Eight impenetrable particles of unequal masses

Point particles of masses 2, 6, 3, 6, 4, 6, 6 and 3 keep that order in a hard box of length 1. H = −Σ(1/mᵢ)∂ᵢ², and ψ vanishes at every contact, so this is a billiard in an 8-simplex. Bound its ground energy E, in units of π².

Bounds are rounded outwards (lower ones down, upper ones up). Percentages come from the printed bounds.

Equal masses m are free fermions with E = 204/m, and adding mass lowers E, so 34 ≤ E ≤ 102.

Let s₀, …, s₈ be the gaps. Their product φ is positive, and its local energy Hφ/φ, whose minimum is a lower bound (Barta), is 1/(s₀s₁) + 1/(3s₁s₂) + 2/(3s₂s₃) + 1/(3s₃s₄) + 1/(2s₄s₅) + 1/(3s₅s₆) + 1/(3s₆s₇) + 2/(3s₇s₈). Apply AM–GM with the weights (8, 3, 6, 3, 5, 4, 3, 7)/39. The resulting monomial is least at s = (8, 11, 9, 9, 8, 9, 7, 10, 7)/78, so π²E ≥ 8×39³/(7¹⁴·8¹⁶·9²⁷·10¹⁰·11¹¹·16⁸·18¹⁵·20⁵·21⁷·24⁴)^(1/39), or E ≥ 33.25.

Dropping the kinetic energy of every (k + 1)-th particle turns it into a wall that may stand anywhere. A block between walls costs e/length², and by Hölder the blocks together cost at least (Σ∛e)³. Unequal blocks are triangles and tetrahedra, certified by finite elements. Their e and all cube roots are rounded down.

k | frozen particles | blocks' masses and e | cost
1 | 1, 3, 5, 7 | (6) 1/6; (6) 1/6; (6) 1/6; (3) 1/3 | (0.550 + 0.550 + 0.550 + 0.693)³ ≥ 12.86
1 | 2, 4, 6, 8 | (2) 1/2; (3) 1/3; (4) 1/4; (6) 1/6 | (0.793 + 0.693 + 0.629 + 0.550)³ ≥ 18.92
2 | 1, 4, 7 | (6, 3) 1.214; (4, 6) 1.031; (3) 1/3 | (1.066 + 1.010 + 0.693)³ ≥ 21.23
2 | 2, 5, 8 | (2) 1/2; (3, 6) 1.214; (6, 6) 5/6 | (0.793 + 1.066 + 0.941)³ ≥ 21.95
2 | 3, 6 | (2, 6) 1.555; (6, 4) 1.031; (6, 3) 1.214 | (1.158 + 1.010 + 1.066)³ ≥ 33.82
3 | 1, 5 | (6, 3, 6) 2.964; (6, 6, 3) 3.054 | (1.436 + 1.450)³ ≥ 24.03
3 | 2, 6 | (2) 1/2; (3, 6, 4) 3.506; (6, 3) 1.214 | (0.793 + 1.519 + 1.066)³ ≥ 38.54
3 | 3, 7 | (2, 6) 1.555; (6, 4, 6) 2.662; (3) 1/3 | (1.158 + 1.385 + 0.693)³ ≥ 33.88
3 | 4, 8 | (2, 6, 3) 4.622; (4, 6, 6) 2.713 | (1.665 + 1.394)³ ≥ 28.62

Each particle moves in k of its k + 1 rows, so E ≥ 12.86 + 18.92 ≥ 31.78, E ≥ (21.23 + 21.95 + 33.82)/2 ≥ 38.50 and E ≥ (24.03 + 38.54 + 33.88 + 28.62)/3 ≥ 41.69. From above, try Πsᵃ, with a power a for each gap.

gap | adjacent Σ1/m | a | Σ(1/m)/(2a − 1) | mean s
s₀ | 1/2 | 3/2 | 1/4 | 4/35.5 = 0.113
s₁ | 1/2 + 1/6 = 2/3 | 7/4 | 4/15 | 4.5/35.5 = 0.127
s₂ | 1/6 + 1/3 = 1/2 | 3/2 | 1/4 | 4/35.5 = 0.113
s₃ | 1/3 + 1/6 = 1/2 | 3/2 | 1/4 | 4/35.5 = 0.113
s₄ | 1/6 + 1/4 = 5/12 | 3/2 | 5/24 | 4/35.5 = 0.113
s₅ | 1/4 + 1/6 = 5/12 | 3/2 | 5/24 | 4/35.5 = 0.113
s₆ | 1/6 + 1/6 = 1/3 | 5/4 | 2/9 | 3.5/35.5 = 0.099
s₇ | 1/6 + 1/3 = 1/2 | 3/2 | 1/4 | 4/35.5 = 0.113
s₈ | 1/3 | 5/4 | 2/9 | 3.5/35.5 = 0.099

With Σ(2a + 1) = 35.5 and the fourth column's sum, Dirichlet's integral gives π²E ≤ 34.5×33.5×(383/180)/4. A polynomial factor improves on it:

degree | terms | E ≤ | excess over 41.69 | time
0 | 1 | 62.30 | 49% | 6 ms
1 | 9 | 62.12 | 49% | 7 ms
2 | 45 | 56.95 | 37% | 10 ms
3 | 165 | 55.97 | 34% | 80 ms

So 41.69 ≤ E ≤ 55.97, where the lower bound is that of k = 3. The last trial state has the mean gaps (0.113, 0.126, 0.115, 0.115, 0.109, 0.109, 0.100, 0.114, 0.099).